A moment hierarchy for spins 1 on a tube of 5 stacked squares

All 20 sites have spin s = 1. H = Σ J Sᵢ·Sⱼ over 36 bonds:
J = 1 on 1–2, 1–4, 1–5, 2–3, 2–6, 3–4, 3–7, 4–8, 5–6, 5–8, 5–9, 6–7, 6–10, 7–8, 7–11, 8–12, 9–10, 9–12, 9–13, 10–11, 10–14, 11–12, 11–15, 12–16, 13–14, 13–16, 13–17, 14–15, 14–18, 15–16, 15–19, 16–20, 17–18, 17–20, 18–19, 19–20
It has 3.5×10⁹ states and 16 site symmetries. Enclose its ground-state energy E₀.

Bounds are rounded outwards (lower ones down, upper ones up). Gaps and percentages come from the printed bounds.

Luttinger–Tisza. As a matrix, J + diag(μ) ⪰ 0 for μ = 3 on {1,2,3,4,17,18,19,20} and 4 on {5…16}. Then H + ½Σ μSᵢ² is a sum of squares, and E₀ ≥ −½Σ μ s(s+1) = −½(8×3×2 + 12×4×2) ≥ −72.000. With s² instead, unentangled states have ⟨H⟩ ≥ −36.000.

Or split H into solvable pieces and their symmetry images, and add up the minima. S(A) sums the spins on the sites A:
  0.5 S₅·S(1,6,8,9) ≥ −0.5×1×(4 + 1) = −2.5 [8 images]
  0.5 S₉·S(5,10,12,13) ≥ −0.5×1×(4 + 1) = −2.5; likewise S₁₀·S(6,9,11,14), S₁₁·S(7,10,12,15) and S₁₂·S(8,9,11,16)
  0.5 S₁·S(2,4,5) ≥ −0.5×1×(3 + 1) = −2 [8 images]
Pairs in several pieces get their full J: 2×0.5 = 1 on 1–2, 1–5, 5–6, 5–9, 9–10 (and pairs equivalent by symmetry). So E₀ ≥ −8×2.5 − 4×2.5 − 8×2 = −46. Luttinger–Tisza's optimum would make 0.5 S₅·S(1,6,8,9) ≈ −4.0, below its minimum.

Singlets on 1–4, 2–3, 5–9, 6–10, 7–11, 8–12, 13–17, 14–18, 15–19, 16–20 give E₀ ≤ −10×2 = −20.

Matrix-product states of spin 0 keeping 10, 30, 100 and 300 multiplets (11 s) certify E₀ ≤ −43.555, −43.668, −43.671 and −43.671. From below, minimize ⟨H⟩ over moments that obey ⟨O†O⟩ ≥ 0 for O in a growing span of operators, and two commutator conditions that any ground state meets. Quadratics are Sᵢ·Sⱼ, Sᵢ×Sⱼ and the symmetric traceless tensors SᵢᵃSⱼᵇ (also with i = j). Gaps are relative to the best trial energy, −43.671:
  the identity and the 20 spins, which is Luttinger–Tisza with the best μ (24 moments, <0.1 s): E₀ ≥ −72.000, gap 65%
  + quadratics on the 36 bonds (250 moments, 0.1 s): E₀ ≥ −44.668, gap 2.3%
  + quadratics on 90 pairs within distance 2 (816 moments, 0.6 s): E₀ ≥ −44.083, gap 0.94%
  + quadratics on all 190 pairs (1412 moments, 4 s): E₀ ≥ −43.962, gap 0.67%
  + ⟨[H, Sᵢ·Sⱼ×Sₖ]⟩ = 0 (1412 moments, 4 s): E₀ ≥ −43.955, gap 0.65%
  + ⟨[O†, [H, O]]⟩ ≥ 0 (1412 moments, 15 s): E₀ ≥ −43.880, gap 0.48%
So −2.1940 ≤ E₀/20 ≤ −2.1835. Entanglement gains at least −36 + 43.671 = 7.671, and the enclosure's width, 0.209, is 2.7% of that.

The quadratics gain 28.038 in reaching −43.962. That bound falls to −45.893 (7% of the gain lost) without Sᵢ·Sⱼ, falls to −53.423 (34% of the gain lost) without Sᵢ×Sⱼ and barely changes without the tensors.

Uncertified mean ⟨Sᵢ·Sⱼ⟩ in the last relaxation (trial state in brackets), for 80 of the 190 pairs:
  distance 1: −1.314 (−1.305) on 8 pairs like 1–2, −1.217 (−1.215) on 8 pairs like 1–5, −1.198 (−1.191) on 8 pairs like 5–6, −1.149 (−1.146) on 8 pairs like 5–9, −1.214 (−1.204) on 4 pairs like 9–10
  distance 2: 0.955 (0.956) on 4 pairs like 1–3, 0.919 (0.923) on 16 pairs like 1–6
  distance 3: −0.888 (−0.903) on 8 pairs like 1–7
  distance 4: 0.755 (0.778) on 8 pairs like 1–11
  distance 5: −0.663 (−0.697) on 8 pairs like 1–15
The pieces' gap of 5.3% arises as the trial state's unrounded correlations give 0.5 S₅·S(1,6,8,9) ≈ −2.37 against −2.5, 0.5 S₉·S(5,10,12,13) ≈ −2.35 against −2.5 and 0.5 S₁·S(2,4,5) ≈ −1.91 against −2.

With ⟨H⟩ at most the trial energy, quadratics and commutators certify that in any ground state ⟨Sᵢ·Sⱼ⟩, averaged over the 8 pairs like 5–9, is in [−1.203, −1.076], below the unentangled limit −1. Likewise S(S+1) ≤ 1.3, so the total spin is 0. As no loop is frustrated, Lieb–Mattis agrees.